Searching for the best lower bound from a fixed number of operators: one Cr–O σ bond and one lone pair of CrO₄²⁻

CrO₄²⁻, tetrahedral at the metal. Bond lengths in Å: Cr–O5 1.65. We keep 4 electrons in 3 localized RHF/def2-SVP orbitals, and freeze the other 54. Filled in the mean field: 1 = σ(Cr–O5), 2 = p(O2). Empty: 3 = σ*(Cr–O5).

Let a_p and b_p remove an up and a down electron from orbital p, and E_pq = a_p†a_q + b_p†b_q. Then H = Σ h_pq E_pq + ½ Σ (pq|rs) (E_pq E_rs − δ_qr E_ps) is defined by these rounded integrals, with h_pq = h_qp and (pq|rs) = (qp|rs) = (rs|pq). Any others are set to zero. That can drop small repulsion integrals, apart from their mean field, which we add to h. With that and the rounding, this H is only a model of the active space. Energies are in millihartree.
h11 = −1550, h22 = −1240, h33 = −910, h12 = 7, h13 = 2, h23 = −11
(11|11) = 709, (11|22) = 257, (11|33) = 509, (22|22) = 658, (22|33) = 309, (33|33) = 533
(12|12) = 3, (13|13) = 141, (23|23) = 23
(11|12) = 7, (11|13) = −87, (11|23) = −36, (22|12) = −3, (22|13) = 44, (22|23) = 67, (33|12) = −11, (33|13) = 61, (33|23) = −37
(12|13) = −16, (12|23) = 3, (13|23) = −9

E₀ is the lowest energy of this finite-basis H for N↑ = 2 up and N↓ = 2 down electrons. Write u_p = a_p†a_p and d_p = b_p†b_p for the occupations. ⟨H⟩ is linear in the moments, the expectation values of normal-ordered products, which make up the reduced density matrices (RDMs). As H is real, we can take the state to be real, so that a product and its adjoint have the same moment. We also average every state over exchanging up and down, so that ⟨d1⟩ = ⟨u1⟩ and so on. Minimizing ⟨H⟩ over all values of the moments that meet a chosen set of necessary conditions is a semidefinite program, and gives a lower bound (the variational 2-RDM method, or bootstrap).

The N-representability conditions that we impose are:
- Sum rules: ⟨(N↑ − 2)X⟩ = ⟨(N↓ − 2)X⟩ = 0, where X is 1, a_p†a_q or b_p†b_q.
- Box bounds: a product of occupations has a moment between 0 and 1, and any other moment is within ±0.5.
- ⟨A†A⟩ ≥ 0 for each single operator A that is a product of one or two creators or annihilators.
- The square O†O has ⟨O†O⟩ ≥ 0 for every real combination O of the operators in a chosen basis, so that their moment matrix ⟨A†B⟩ is positive semidefinite. It has a block for each way of changing N↑ and N↓, up to exchanging them: a†a (with b†b and 1), a†b, aa, ba, a†a†, a†b†, a and a†. Complete blocks give the P (pair), Q (hole pair) and G (particle–hole) conditions. With only two holes, Q alone would already be exact.

This H is small enough to diagonalize, so we do that first. To make a trial state, we take the main kets of the exact lowest state, and optimize and round their amplitudes. This trial state, which we don't normalize, gives an upper bound. In its kets, pq creates the singlet pair a_p†b_q† + a_q†b_p†, and pp creates a_p†b_p†.
ψ = 200|11 22⟩ − 23|22 33⟩ + 5|13 22⟩ − 4|11 33⟩ − 2|12 33⟩
Its energy is U ≈ −3207.835, and its correlation energy, counted from its first ket, is 16.8. The orbitals hold 1.97, 2.00 and 0.03 electrons. By the gap we mean U minus the lower bound, and by a gain or loss a rise or fall of the lower bound. We also solve with complete blocks beforehand, and use that bound and E₀ to judge our progress and decide when to stop.

We start with the operators that act on a single orbital:
Complete blocks: a, a†
Block a†a: 1, u1, u2, u3, d1, d2, d3
Block a†b: a1†b1, a2†b2, a3†b3
Block ba: b1a1, b2a2, b3a3
Block a†b†: a1†b1†, a2†b2†, a3†b3†
The bound is then −4012.

We may add 11 operators, and want the smallest gap. We first choose them greedily. At each step we look for single operators or small groups that would rule out the current minimizer, and shortlist them, mainly by cheap estimates that use ψ. We try each candidate by solving again, and keep the one that raises the bound most per operator. Those that we show or work through are picked afterwards: the winner, and a sample that favours large gains and violations. Choices are made before rounding, and ties or very near ties are broken arbitrarily. Gains, losses and computed bounds follow from the rounded gaps, so a very small gain or loss shows as zero. Moments, matrix entries, weights and other diagnostics are each rounded from unrounded values, so they can disagree in the last digits, or show as zero when small. Numbers are computed in floating point unless they are called proved. Proved bounds are rounded outwards, and the windows between them come from the printed numbers, as do percentages. By the minimizer we mean the optimal moments, taken near their analytic centre if they aren't unique.

The dual solution is a certificate: it writes ⟨H⟩ as the bound plus nonnegative terms, such as weighted squares. A term's slack is its value in ψ, so the slacks add up to the gap and show where the bound, or ψ, falls short. In a tight certificate, an operator's square can therefore have a large weight only if the operator nearly annihilates ψ. A certificate's split into squares isn't unique, so squares that we quote in different places can come from different splits.

Step 1. The gap is 804. We try 36 candidates, and show 15.
Slack in each block or other part of the certificate, leaving out any that rounds to zero: box bounds 643, a†b† 11, a 58, a† 92.
Terms with most slack, taking at most one from each block: 515(0.5 − ⟨d1a1†a3⟩) has 245; 412(0.5 + ⟨d2a2†a3⟩) has 206.
(a) The minimizer has ⟨d3a2†a3⟩ = 0.5 (0.00 in ψ; coefficient −148 in ⟨H⟩, counting every term with this moment), ⟨u2d3⟩ = 0.13, ⟨u3d3⟩ = 0.05 and ⟨a2†b3†b2a3⟩ = −0.07. For O = b3a3 − 0.7 b3a2 − 0.7 b2a3,
⟨O†O⟩ = ⟨u3d3⟩ + 0.98⟨u2d3⟩ − 2.8⟨d3a2†a3⟩ + 0.98⟨a2†b3†b2a3⟩ = 0.05 + 0.13 − 1.40 − 0.07 = −1.29, against 0.03 in ψ.
Adding b3a2 and b2a3 would constrain ⟨d2a2†a3⟩, ⟨a1†b1†b3a2⟩ and ⟨d3a2†a3⟩, whose box-bound terms have slack 206 + 32 + 2 = 240. They gain 156, and separately they gain 139 and 139.
(b) The minimizer has ⟨d1a1†a3⟩ = 0.5 (0.02 in ψ; coefficient −348 in ⟨H⟩), ⟨a1†a3⟩ = −0.25 (0.02 in ψ; coefficient 8 in ⟨H⟩), ⟨u1⟩ = 0.93, ⟨u3⟩ = 0.13, ⟨u1d1⟩ = 0.91 and ⟨u1d3⟩ = 0.08. For O = a1†b1 + a1†b3,
⟨O†O⟩ = [⟨u1⟩ − ⟨u1d1⟩] + [⟨u3⟩ − ⟨u1d3⟩] + 2[⟨a1†a3⟩ − ⟨d1a1†a3⟩] = 0.02 + 0.05 − 1.50 = −1.43, against 0.01 in ψ.
Adding a1†b3 would constrain ⟨d1a1†a3⟩, ⟨d3a1†a3⟩ and ⟨a1†b2†b3a2⟩, whose box-bound terms have slack 245 + 38 + 6 = 289. It gains 395.
(c) The minimizer has ⟨d2a2†a3⟩ = −0.5 (0.00 in ψ; coefficient 268 in ⟨H⟩), ⟨a2†a3⟩ = 0.23 (0.00 in ψ; coefficient −44 in ⟨H⟩), ⟨u2⟩ = 0.94 and ⟨u2d2⟩ = 0.88. For O = a2†b2 − a2†b3,
⟨O†O⟩ = [⟨u2⟩ − ⟨u2d2⟩] + [⟨u3⟩ − ⟨u2d3⟩] − 2[⟨a2†a3⟩ − ⟨d2a2†a3⟩] = 0.06 + 0.00 − 1.46 = −1.40, against less than 0.01 in ψ.
Adding a2†b3 would constrain ⟨d2a2†a3⟩, ⟨a1†b2†b1a3⟩ and ⟨d3a2†a3⟩, whose box-bound terms have slack 206 + 32 + 2 = 240. It gains 292.
Gains from other candidates: a1†a2 → 38; a1†a3 → 383; a2†a1 → 35; a2†a3 → 260; b1†b3 → 383; a3†b2 → 129; b3a1 → 187; b3a2 → 139; a1†b2† → 51; a1†b3† → 378; a2†b3† → 292; a3†b1† → 378.
We keep a1†b3, which moves an electron from σ*(Cr–O5) to σ(Cr–O5) and flips its spin. Since a1†b3 puts an electron into the nearly full σ(Cr–O5), it nearly annihilates ψ, and its square averages to only 0.013 there. The new certificate has a1†b3 in the square of a1†b1 + 0.28 a1†b3 − 0.13 a3†b3 + …, with weight 922, and its cross terms with a1†b3 supply 68 of the coefficient 244 of ⟨d3a1†a3⟩ in ⟨H⟩.

Step 2. The gap is 409. We try 34 candidates, and show 9.
Slack by part: box bounds 357, a† 52.
(a) The minimizer has ⟨d2a2†a3⟩ = −0.5 (0.00 in ψ; coefficient 268 in ⟨H⟩), ⟨a2†a3⟩ = 0.25 (0.00 in ψ; coefficient −44 in ⟨H⟩), ⟨u2⟩ = 0.93, ⟨u3⟩ = 0.08, ⟨u2d2⟩ = 0.87 and ⟨u2d3⟩ = 0.08. For O = a2†b2† + a3†b2†,
⟨O†O⟩ = [1 − 2⟨u2⟩ + ⟨u2d2⟩] + [1 − ⟨u2⟩ − ⟨u3⟩ + ⟨u2d3⟩] + 2[⟨d2a2†a3⟩ − ⟨a2†a3⟩] = 0.01 + 0.07 − 1.50 = −1.42, against less than 0.01 in ψ.
Adding a3†b2† would constrain ⟨d2a2†a3⟩, ⟨a1†b1†b3a2⟩ and ⟨d3a2†a3⟩, whose box-bound terms have slack 200 + 32 + 9 = 241. It gains 299.
(b) For O = a2†b2† + a2†b3†,
⟨O†O⟩ = [1 − 2⟨u2⟩ + ⟨u2d2⟩] + [1 − ⟨u2⟩ − ⟨u3⟩ + ⟨u2d3⟩] + 2[⟨d2a2†a3⟩ − ⟨a2†a3⟩] = 0.01 + 0.07 − 1.50 = −1.42, against less than 0.01 in ψ.
Adding a2†b3† would constrain ⟨d2a2†a3⟩, ⟨a1†b1†b3a2⟩ and ⟨d3a2†a3⟩, whose box-bound terms have slack 200 + 32 + 9 = 241. It gains 299.
(c) For O = a2†b2 − a2†b3,
⟨O†O⟩ = [⟨u2⟩ − ⟨u2d2⟩] + [⟨u3⟩ − ⟨u2d3⟩] − 2[⟨a2†a3⟩ − ⟨d2a2†a3⟩] = 0.06 + 0.00 − 1.50 = −1.44, against less than 0.01 in ψ.
Adding a2†b3 would constrain ⟨d2a2†a3⟩, ⟨a1†b2†b1a3⟩, ⟨d3a1†a2⟩ and ⟨d3a2†a3⟩, whose box-bound terms have slack 200 + 32 + 16 + 9 = 257. It gains 315.
Gains from other candidates: a2†a3 → 267; a2†a3, a3†a2 and b1†b3 → 300; b2†b1 → 34; b2†b3 → 267; b2a3 → 163; a1†b3† → 6.
We keep a2†b3, which moves an electron from σ*(Cr–O5) to p(O2) and flips its spin. Since a2†b3 puts an electron into the nearly full p(O2), it nearly annihilates ψ, and its square averages to only 0.0005 there. The new certificate has a2†b3 in the square of a2†b2 − 0.65 a2†b3 − 0.16 a1†b1 − 0.08 a1†b3 + …, with weight 318, and its cross terms with a2†b3 supply all of the coefficient −64 of ⟨a1†b2†b1a3⟩ in ⟨H⟩.

Step 3. The gap is 93.9. We try 28 candidates.
Slack by part: box bounds 94.
Terms with most slack: 64(0.5 − ⟨a1†b1†b3a2⟩) has 32; 38(0.5 + ⟨d1a1†a2⟩) has 19.
The off-diagonal moments that lower the minimizer's energy most, relative to ψ, are ⟨a1†b1†b3a2⟩ = 0.5 (0.00 in ψ; coefficient −64 in ⟨H⟩), ⟨a1†b3†b2a3⟩ = 0.5 (0.00 in ψ; coefficient −36 in ⟨H⟩) and ⟨a1†b2†b3a3⟩ = 0.5 (0.01 in ψ; coefficient −36 in ⟨H⟩).
As a check, we then solve for each operator not yet in block a†a, with these gains: a1†a2 → 19.8; a1†a3 → 0.0; a2†a1 → 20.0; a2†a3 → 0.0; a3†a1 → 0.0; a3†a2 → 0.0; b1†b2 → 19.8; b1†b3 → 0.0; b2†b1 → 20.0; b2†b3 → 0.0; b3†b1 → 0.0; b3†b2 → 0.0.
And for each not yet in block a†b: a1†b2 → 43.9; a2†b1 → 69.8; a3†b1 → 17.1; a3†b2 → 14.6.
And for each not yet in block ba: b2a1 → 15.1; b3a1 → 5.6; b1a2 → 15.1; b3a2 → 27.8; b1a3 → 5.6; b2a3 → 27.8.
And for each not yet in block a†b†: a1†b2† → 36.5; a1†b3† → 6.0; a2†b1† → 36.5; a2†b3† → 32.1; a3†b1† → 6.0; a3†b2† → 32.1.
The best of these is also the best of our candidates. We keep a2†b1, which moves an electron from σ(Cr–O5) to p(O2) and flips its spin.

In tables, O combines the new operators, and perhaps some already in the basis, so that its square has a negative average at the minimizer.

Step 4. The gap is 24.06. We try 22 candidates, and show 8.
Slack by part: box bounds 23.7, a†b 0.4.
Terms with most slack: 36(0.5 − ⟨a1†b2†b3a3⟩) has 18; 12(0.5 + ⟨a1†b3†b2a2⟩) has 6.
Off the diagonal, the energy is lowered most by ⟨a1†b2†b3a3⟩ = 0.5 (0.01 in ψ; coefficient −36 in ⟨H⟩), ⟨a1†b3†b2a2⟩ = −0.5 (0.00 in ψ; coefficient 12 in ⟨H⟩), ⟨d2a1†a3⟩ = −0.001 (0.022 in ψ; coefficient 176 in ⟨H⟩) and ⟨u2a1†a3⟩ = 0.000 (0.022 in ψ; coefficient 164 in ⟨H⟩).
The minimizer has ⟨a1†b2†b3a3⟩ = 0.5 (0.01 in ψ; coefficient −36 in ⟨H⟩), ⟨u1⟩ = 0.99, ⟨u3⟩ = 0.01, ⟨u1d3⟩ = 0.00 and ⟨u2d3⟩ = 0.01. For O = a2†b3 + 0.4 a3†b1,
⟨O†O⟩ = [⟨u3⟩ − ⟨u2d3⟩] + 0.16[⟨u1⟩ − ⟨u1d3⟩] − 0.8⟨a1†b2†b3a3⟩ = 0.00 + 0.16 − 0.40 = −0.24, against 0.15 in ψ.
Adding a3†b1 would constrain ⟨a1†b2†b3a3⟩, whose box-bound term has slack 17.6. It gains 17.22.
Other candidates:
add | O | ⟨O†O⟩ | in ψ | gain
a1†a2, a3†a1, b2†b3 | b2†b3 + 0.8 a1†a2 − 0.3 a3†a1 | −1.0 | 0.09 | 22.97
a2†a3, b1†b2, b3†b1 | a2†a3 + 0.8 b1†b2 − 0.3 b3†b1 | −1.0 | 0.09 | 22.97
a1†b2 | a1†b2 − a2†b3 | −1.0 | 0.02 | 6.14
a3†b2 | a2†b1 − 0.4 a3†b2 | −0.24 | 0.16 | 20.47
b1a2 | b3a3 − 0.4 b1a2 | −0.23 | 0.16 | 16.62
a2†b1† | a2†b1† − 0.4 a3†b3† | −0.24 | 0.15 | 17.21
a3†b1† | a2†b2† + a3†b1† | −1.0 | <0.01 | 6.01
We keep a3†b2, which moves an electron from p(O2) to σ*(Cr–O5) and flips its spin.

Step 5. The gap is 3.59. We try 22 candidates, and show 11.
Slack by part: a†b 3.48, a†b† 0.11.
Terms with most slack: the square of a1†b1 + 0.54 a1†b3 + 0.25 a3†b3 − 0.08 a2†b1 + … with weight 477 has 2.9.
(a) The minimizer has ⟨a1†b2†b3a3⟩ = 0.118 (0.01 in ψ; coefficient −36 in ⟨H⟩), ⟨u1⟩ = 0.985, ⟨u2⟩ = 0.999, ⟨u3⟩ = 0.02, ⟨u1d2⟩ = 0.984 and ⟨u3d3⟩ = 0.02. For O = a1†b2† − 0.1 a3†b3†,
⟨O†O⟩ = [1 − ⟨u1⟩ − ⟨u2⟩ + ⟨u1d2⟩] + 0.01[1 − 2⟨u3⟩ + ⟨u3d3⟩] − 0.2⟨a1†b2†b3a3⟩ = 0.0000 + 0.0098 − 0.0236 = −0.0138, against 0.0080 in ψ.
Adding a1†b2† gains 2.54.
(b) The minimizer has ⟨u3⟩ = 0.016, ⟨u1d3⟩ = 0.001, ⟨u2d3⟩ = 0.015, ⟨d3a1†a2⟩ = 0.003 and ⟨a1†b1†b3a3⟩ = −0.12. For O = a2†b3 − 0.6 a1†b3 + 0.2 a3†b1,
⟨O†O⟩ = [⟨u3⟩ − ⟨u2d3⟩] + 0.36[⟨u3⟩ − ⟨u1d3⟩] + 0.04[⟨u1⟩ − ⟨u1d3⟩] + 1.2⟨d3a1†a2⟩ − 0.4⟨a1†b2†b3a3⟩ + 0.24⟨a1†b1†b3a3⟩ = 0.001 + 0.005 + 0.039 + 0.004 − 0.047 − 0.029 = −0.027, against 0.015 in ψ.
Adding a3†b1 gains 3.24.
(c) The minimizer has ⟨a1†b3†b2a2⟩ = −0.025 (0.000 in ψ; coefficient 12 in ⟨H⟩). For O = a2†b3 − 0.7 a1†b2,
⟨O†O⟩ = [⟨u3⟩ − ⟨u2d3⟩] + 0.49[⟨u2⟩ − ⟨u1d2⟩] + 1.4⟨a1†b3†b2a2⟩ = 0.001 + 0.007 − 0.035 = −0.027, against 0.0079 in ψ.
Adding a1†b2 gains 0.55.
Gains from other candidates: a1†a2, a3†a1 and b2†b3 → 2.60; b2a1 → 1.97; b2a1 and b1a2 → 2.49; b1a2 → 1.97; a1†b3† → 0.35; a2†b1† → 2.54; a2†b3† → 0.37; a3†b1† → 0.35.
We keep a3†b1, which moves an electron from σ(Cr–O5) to σ*(Cr–O5) and flips its spin. To see why a1†b3 and a3†b1 go together, note that a1†b3|22 33⟩ = −a3†b1|11 22⟩. These kets have amplitudes −23 and 200 in ψ, so they cancel in a1†b3 − 0.12 a3†b1. Its square averages to 0.00012 in ψ, against 0.013 for a1†b3 alone. The new certificate has a3†b1 in the square of a1†b3 + 0.76 a1†b1 + 0.76 a3†b3 − 0.12 a3†b1 + …, with weight 313, and its cross terms with a3†b1 supply 76 of the coefficient 282 of ⟨a1†b1†b3a3⟩ in ⟨H⟩.

With 5 operators added, the bound is −3208.183 and the gap is 0.348. We stop here, because the gap is already small enough. From now on we allow only 5 operators, instead of 11.

Later choices can make earlier ones redundant, so we next try swaps. We take out each of the added operators in turn, try up to 20 likely others in its place, and list the best of them. For up to seven rounds we make the best swap, unless it gains very little. After the first round, a table may show only the best swap and a random sample of the others.

Swap 1. The gap is 0.348.
Terms with most slack: the square of a1†b1 − 0.68 a2†b1 + 0.59 a1†b3 − 0.28 a2†b3 + … with weight 240 has 0.27.
take out | gap without it | put in | gap then
a1†b3 | 244.7 | a1†b3† | 32.2
a2†b1 | 76.1 | a1†b2 | 3.15
a2†b3 | 160.6 | a2†b3† | 1.174
a3†b1 | 3.59 | a1†b2† | 1.045
a3†b2 | 6.84 | a1†b2 | 0.265
Without a3†b2, the minimizer has ⟨a1†b3†b2a2⟩ = −0.5 (0.00 in ψ; coefficient 12 in ⟨H⟩), ⟨u2⟩ = 1.00, ⟨u3⟩ = 0.02, ⟨u1d2⟩ = 0.99 and ⟨u2d3⟩ = 0.01. For O = a1†b2 − a2†b3,
⟨O†O⟩ = [⟨u2⟩ − ⟨u1d2⟩] + [⟨u3⟩ − ⟨u2d3⟩] + 2⟨a1†b3†b2a2⟩ = 0.01 + 0.01 − 1.00 = −0.98, against 0.02 in ψ.
We swap a3†b2 for a1†b2.

Swap 2. The gap is 0.265.
take out | gap without it | put in | gap then
a1†b2 | 6.84 | a3†b2 | 0.348
a1†b3 | 219.7 | a1†b3† | 7.21
a2†b1 | 3.48 | a2†b3† | 0.643
a2†b3 | 264.6 | a2†b3† | 55.8
a3†b1 | 17.92 | a1†b2† | 0.195
Without a3†b1, the minimizer has ⟨a1†b2†b3a3⟩ = 0.5 (0.01 in ψ; coefficient −36 in ⟨H⟩), ⟨u1⟩ = 0.99, ⟨u2⟩ = 1.00, ⟨u3⟩ = 0.01, ⟨u1d2⟩ = 0.99 and ⟨u3d3⟩ = 0.01. For O = a1†b2† − 0.4 a3†b3†,
⟨O†O⟩ = [1 − ⟨u1⟩ − ⟨u2⟩ + ⟨u1d2⟩] + 0.16[1 − 2⟨u3⟩ + ⟨u3d3⟩] − 0.8⟨a1†b2†b3a3⟩ = 0.00 + 0.16 − 0.40 = −0.24, against 0.15 in ψ.
We swap a3†b1 for a1†b2†.

Swap 3. The gap is 0.195.
Terms with most slack: the square of a2†b2 − 0.8 a2†b3 + 0.74 a2†b1 + 0.14 a1†b2 + … with weight 228 has 0.12.
take out | gap without it | put in | gap then
a1†b2 | 6.85 | a1†b3† | 0.345
a1†b3 | 334 | a3†b1† | 38.7
a2†b1 | 32.5 | a3†b2† | 0.132
a2†b3 | 254.8 | a3†b2† | 38.1
a1†b2† | 17.92 | a2†b1† | 0.195
Without a2†b1, the minimizer has ⟨a1†b1†b3a2⟩ = 0.5 (0.00 in ψ; coefficient −64 in ⟨H⟩), ⟨u1⟩ = 0.98, ⟨u2⟩ = 1.00, ⟨u3⟩ = 0.02, ⟨u1d1⟩ = 0.98 and ⟨u2d3⟩ = 0.02. For O = a1†b1† − a3†b2†,
⟨O†O⟩ = [1 − 2⟨u1⟩ + ⟨u1d1⟩] + [1 − ⟨u2⟩ − ⟨u3⟩ + ⟨u2d3⟩] − 2⟨a1†b1†b3a2⟩ = 0.02 + 0.00 − 1.00 = −0.98, against 0.01 in ψ.
We swap a2†b1 for a3†b2†.

Swap 4. The gap is 0.132.
Terms with most slack: the square of a2†b2 + 0.81 a1†b1 − 0.22 a3†b3 − 0.2 a1†b2 + … with weight 156 has 0.113.
take out | gap without it | put in | gap then
a1†b2 | 24.43 | a1†b3† | 0.199
a1†b3 | 301 | a3†b1† | 6.61
a2†b3 | 38.4 | a3†b1† | 0.117
a1†b2† | 17.97 | a2†b1† | 0.189
a3†b2† | 32.5 | a2†b3† | 0.189
Without a2†b3, the minimizer has ⟨a1†b3†b2a2⟩ = −0.5 (0.00 in ψ; coefficient 12 in ⟨H⟩). For A = a2†b2† and B = a3†b1†,
⟨A†A⟩ = 1 − 2⟨u2⟩ + ⟨u2d2⟩ = 0.00
⟨A†B⟩ = ⟨a1†b3†b2a2⟩ = −0.5, ⟨B†B⟩ = 1 − ⟨u1⟩ − ⟨u3⟩ + ⟨u1d3⟩ = 0.00
So O = A + B has ⟨O†O⟩ = −1.0, against less than 0.01 in ψ.
We swap a2†b3 for a3†b1†.

Swap 5. The gap is 0.117.
Slack by part: a†b 0.089, a†b† 0.028.
take out | gap without it | put in | gap then
a1†b2 | 18.11 | a1†b3† | 0.039
a1†b3 | 6.68 | a3†b1 | 0.176
a1†b2† | 49.9 | a3†b2 | 3.17
a3†b1† | 38.4 | a2†b3 | 0.132
a3†b2† | 248.4 | a2†b3† | 0.195
Without a1†b2, the minimizer has ⟨a1†b3†b2a3⟩ = 0.5 (0.00 in ψ; coefficient −36 in ⟨H⟩), ⟨u1⟩ = 0.99, ⟨u2⟩ = 1.00, ⟨u3⟩ = 0.01, ⟨u1d3⟩ = 0.00 and ⟨u2d3⟩ = 0.01. For O = a1†b3† − a3†b2†,
⟨O†O⟩ = [1 − ⟨u1⟩ − ⟨u3⟩ + ⟨u1d3⟩] + [1 − ⟨u2⟩ − ⟨u3⟩ + ⟨u2d3⟩] − 2⟨a1†b3†b2a3⟩ = 0.00 + 0.00 − 1.00 = −1.00, against less than 0.01 in ψ.
We swap a1†b2 for a1†b3†.

Swap 6. The gap is 0.039.
Slack by part: a†b 0.025, a†b† 0.014.
take out | gap without it | put in | gap then
a1†b3 | 6.02 | a2†b3† | 0.012
a1†b2† | 69.9 | a2†b1† | 0.015
a1†b3† | 18.11 | a2†b3† | 0.078
a3†b1† | 32.2 | a2†b1† | 0.180
a3†b2† | 258.1 | a2†b3† | 0.015
Without a1†b3, the minimizer has ⟨a1†b2†b3a2⟩ = −0.5 (0.00 in ψ; coefficient 12 in ⟨H⟩), ⟨u1⟩ = 0.99, ⟨u2⟩ = 1.00, ⟨u3⟩ = 0.01, ⟨u1d2⟩ = 0.99 and ⟨u2d3⟩ = 0.01. For O = a1†b2† + a2†b3†,
⟨O†O⟩ = [1 − ⟨u1⟩ − ⟨u2⟩ + ⟨u1d2⟩] + [1 − ⟨u2⟩ − ⟨u3⟩ + ⟨u2d3⟩] + 2⟨a1†b2†b3a2⟩ = 0.00 + 0.00 − 1.00 = −1.00, against less than 0.01 in ψ.
We swap a1†b3 for a2†b3†.

Swap 7. The gap is 0.012.
Slack by part: a†b 0.001, a†b† 0.011.
Terms with most slack: the square of a2†b2† + 0.67 a1†b2† − 0.09 a1†b1† + 0.08 a1†b3† + … with weight 896 has 0.011.
take out | gap without it | put in | gap then
a1†b2† | 87.5 | a2†b1† | 0.012
a1†b3† | 0.675 | a1†b3 | 0.078
a2†b3† | 6.02 | a2†b1† | 0.021
a3†b1† | 32.7 | a2†b1† | 0.616
a3†b2† | 11.70 | a1†b3 | 0.015
These swaps would gain very little, if anything, so we stop.

A greedy search favours the blocks that it has already opened. So for each block that lacks more than 3 operators at the start, we also try filling it first, and using the others only once it stops gaining. In both stages we undo any last steps that gain little per operator. These are the operators picked, with the gap after each:
Block a†a first: a1†a3 → 421; b2†b3 → 133.0; b2†b1 → 65.8; a3†a1 → 21.94; b1†b3 → 13.66.
Block a†b first: we end with the same operators as the greedy search.
Block ba first: b3a1 → 617; b2a3 → 425; b2a1 → 233.3; b1a3 → 170.7; b3a2 → 156.0.
Block a†b† first: a1†b3† → 426; a3†b2† → 107.4; a2†b1† → 15.74; a2†b3† → 0.675; a3†b1† → 0.012.
We also try a beam search, with a tighter shortlist. It extends each basis by only its most promising candidates, and keeps the best four such bases of each size, counting those with equal gaps as one. It picks these, with the gap after each: a1†b3† → 426; a3†b2† → 107.4; a2†b1† → 15.74; a2†b3† → 0.675; a3†b1† → 0.012.

We can also work downwards, by completing blocks and then repeatedly dropping the new operators that the certificate needs least, until few enough are left:
blocks completed | new operators | gap with them all | left after pruning | gap
a†a | 12 | 0.079 | a1†a2, a1†a3, b2†b3, b3†b1, b3†b2 | 38.9
a†b | 6 | 0.011 | a1†b2, a1†b3, a2†b3, a3†b1, a3†b2 | 3.15
a†b† | 6 | 0.011 | a1†b3†, a2†b1†, a2†b3†, a3†b1†, a3†b2† | 0.012
all | 36 | 0.011 | a1†b3†, a2†b1†, a2†b3†, a3†b1†, a3†b2† | 0.012
We also try completing block ba, but even that doesn't beat the greedy choice, so we don't prune it.

The best choice that we kept is a1†b2†, a1†b3†, a2†b3†, a3†b1† and a3†b2†, with a gap of 0.012 against the greedy 0.348. It has 0 operators in common with the greedy choice.

Completing every block, which gives all of P, Q and G, would leave a gap of 0.011. Adding the T1 and T2 conditions as well, ⟨O†O + OO†⟩ ≥ 0 for every cubic O, would leave 0.011.

For a proof in whole numbers, we take the conditions that we chose, and leave out operators or split blocks wherever that loses little. We then search for whole numbers near their sum-of-squares certificate for 20⟨H⟩, by lattice reduction and simulated annealing. Each Gram matrix Z below is given by its lower triangle. It is positive semidefinite, since in Gaussian elimination every pivot is positive, and so Σ Z_AB ⟨A†B⟩ ≥ 0.

a3†b3: 217
a1†b1: 13 206
a2†b2: −35 −60 157
Pivots: 217, 205, 135

a1†b2†: 33606
a1†b1†: 360 25740
a2†b2†: −40 60 25407
a1†b3†: 40 −2860 92 10599
a3†b1†: −640 −3060 28 2833 10576
a3†b2†: −680 −284 2064 −173 −189 6920
a2†b3†: 120 −356 2096 −171 −187 425 6854
a3†b3†: −360 2820 460 18 −18 0 0 338
Pivots: 33606, 25736, 25407, 10281, 9596, 6728, 6659, 0.09

Sum rules: (N↑ − 2)(28063 + 6716 u1 − 160 a1†a2 + 3280 a1†a3 + 3463 u2 − 1600 a2†a3 + 7977 u3 − 11354 d1 − 160 b1†b2 + 4880 b1†b3 − 11972 d2 − 2960 b2†b3 + 10539 d3)
Subtract the averages of all these from 20⟨H⟩. For example, these coefficients of 20⟨H⟩ split as follows:
⟨d1a1†a3⟩: −6960 = −11840 (a†b†) + 4880 (sum rules)
⟨u2a1†a3⟩: 3280 = 3280 (sum rules)
⟨d2a1†a3⟩: 3520 = −1360 (a†b†) + 4880 (sum rules)
⟨a1†b1†b3a3⟩: 5640 = 5640 (a†b†)
⟨d3a1†a3⟩: 4880 = 4880 (sum rules)
⟨a2†b2†b3a3⟩: 920 = 920 (a†b†)
The remainder is −63914 − 107⟨u2⟩ − 19⟨u1u2⟩ + 27⟨u1u3⟩ − 118⟨u2d2⟩ + 19⟨u2d3⟩, which by the box bounds is at least −64158.
So E₀ ≥ −64158/20. The computed bound was −3207.847, so this shorter proof gives up 0.053.

With the trial state, we have proved −3207.900 ≤ E₀ ≤ −3207.834, a window of 0.066, or 0.39% of ψ's correlation energy. Our earlier diagonalization gave E₀ ≈ −3207.845, so the lower bound is off by 0.055 and the upper by 0.011.